The order of the levels of a wine-bottle well

In the continuum in three dimensions, H = −∇² + V(r) (ħ = 1, mass ½), with V(r) = −50(1 + 2r²)e^(−r²). A level's label starts with its number of radial nodes plus one. In what order do the lowest levels come, and how short a proof does each step have?

Bounds are rounded outwards (lower ones down, upper ones up), and each staircase's heights away from the curve that it bounds, sometimes with an extra margin. Gaps between levels come from the printed numbers.

At a fixed energy ε, the reduced radial function obeys w″ = Qw, with Q = ℓ(ℓ + 1)/r² + (V − ε). By Sturm's theorem its zeros count the sector's levels below ε, and raising Q can only remove zeros. So a staircase above Q can prove that one level is below ε, and a staircase below Q that the next is above. The table lists consecutive levels from a validated integration, with the running number of states, not counting spin. It then gives the gap to the next level, between the middles of their intervals and relative to the lower one's binding energy, a separating ε, and the fewest steps found for the two staircases, with at most 60 each and round radii.

level | E between | states | gap | ε | steps
1s | −52.99 and −52.98 | 1 | 9.6% | −51 | 8 + 5
1p | −47.90 and −47.89 | 4 | 14% | −45 | 11 + 4
1d | −41.15 and −41.14 | 9 | 10% | −39 | 14 + 11
2s | −36.94 and −36.93 | 10 | 9.5% | −35 | 13 + 13
1f | −33.42 and −33.41 | 17 | 11% | −32 | 21 + 20
2p | −29.88 and −29.87 | 20 | 16% | −27 | 18 + 10
1g | −25.09 and −25.08 | 29 | 10% | −24 | 27 + 30
2d | −22.49 and −22.48 | 34 | 8.7% | – | none found
3s | −20.54 and −20.53 | 35 | – | – | –

Two of these pairs of staircases are written out below. On a step of height ±k², let a be k times its length. Then y = w′/w becomes k(y + k tanh a)/(k + y tanh a) for +k², and k(y − k tan a)/(k + y tan a) for −k². w starts at zero, and the last step adds a zero if it's entered with y < −k. A wall is an infinitely high step, which starts w at zero or ends the count. Each row gives the radius where a step ends, its height (proved in interval arithmetic), a, the new y and the zeros so far. The proof itself uses unrounded a and y.

For 1d < −39, Q = 6/r² + 39 + (−50 − 100r²)e^(−r²), and a staircase above Q must give at least one zero:
r | height | a | y | zeros
0.235 | wall | – | ∞ | 0
0.37 | 95.2 | 1.317 | 11.27 | 0
0.47 | 27.3 | 0.5225 | 6.770 | 0
0.55 | 8.4 | 0.2319 | 4.850 | 0
0.62 | −0.4 | 0.04427 | 3.599 | 0
0.69 | −5.6 | 0.1657 | 2.554 | 0
0.76 | −9 | 0.2100 | 1.621 | 0
0.96 | −11 | 0.6633 | −0.7028 | 0
1.05 | −8.7 | 0.2655 | −1.609 | 0
1.15 | −5 | 0.2236 | −2.532 | 0
1.25 | −0.3 | 0.05477 | −3.431 | 0
1.35 | 4.8 | 0.2191 | −4.468 | 0
1.55 | 15.3 | 0.7823 | −7.551 | 0
∞ | 39.6 | – | k ≈ 6.293 | 1

For 2s > −39, Q = 39 − 50(1 + 2r²)e^(−r²), and a staircase below Q must give at most one zero:
r | height | a | y | zeros
0.28 | −14.5 | 1.066 | 2.103 | 0
0.38 | −16.8 | 0.4099 | 0.2634 | 0
0.49 | −19.3 | 0.4832 | −1.980 | 0
0.94 | −21.7 | 2.096 | 3.494 | 1
1.05 | −18.2 | 0.4693 | 0.9402 | 1
1.15 | −14.3 | 0.3782 | −0.5116 | 1
1.25 | −9.6 | 0.3098 | −1.587 | 1
1.35 | −4.3 | 0.2074 | −2.412 | 1
1.45 | 1.4 | 0.1183 | −2.991 | 1
1.6 | 7.2 | 0.4025 | −3.424 | 1
∞ | 15.3 | – | k ≈ 3.912 | 1

For 2s < −35, Q = 35 − 50(1 + 2r²)e^(−r²), and a staircase above Q must give at least two zeros:
r | height | a | y | zeros
0.23 | −14.9 | 0.8878 | 3.141 | 0
0.33 | −17.4 | 0.4171 | 0.9689 | 0
0.44 | −19.6 | 0.4870 | −1.233 | 0
0.94 | −22.1 | 2.351 | 2.784 | 1
1.05 | −18.2 | 0.4693 | 0.4663 | 1
1.1 | −15.9 | 0.1994 | −0.3316 | 1
1.15 | −13.5 | 0.1837 | −1.032 | 1
1.2 | −10.9 | 0.1651 | −1.668 | 1
1.3 | −5.4 | 0.2324 | −2.672 | 1
1.4 | 0.4 | 0.06325 | −3.591 | 1
1.5 | 6.1 | 0.2470 | −4.618 | 1
1.75 | 18.4 | 1.072 | −8.239 | 1
∞ | 35.1 | – | k ≈ 5.925 | 2

For 1f > −35, Q = 12/r² + 35 + (−50 − 100r²)e^(−r²), and a staircase below Q must give no zeros:
r | height | a | y | zeros
0.44 | 39.83 | 2.777 | 6.360 | 0
0.54 | 17.01 | 0.4124 | 4.975 | 0
0.61 | 7.13 | 0.1869 | 4.068 | 0
0.68 | 0.34 | 0.04082 | 3.185 | 0
0.74 | −3.68 | 0.1151 | 2.486 | 0
0.81 | −6.7 | 0.1812 | 1.711 | 0
1.05 | −8.61 | 0.7042 | −0.5229 | 0
1.15 | −7.33 | 0.2707 | −1.347 | 0
1.25 | −4.5 | 0.2121 | −2.089 | 0
1.35 | −0.56 | 0.07483 | −2.713 | 0
1.45 | 4.04 | 0.2010 | −3.160 | 0
1.65 | 8.91 | 0.5970 | −3.605 | 0
∞ | 18.23 | – | k ≈ 4.270 | 0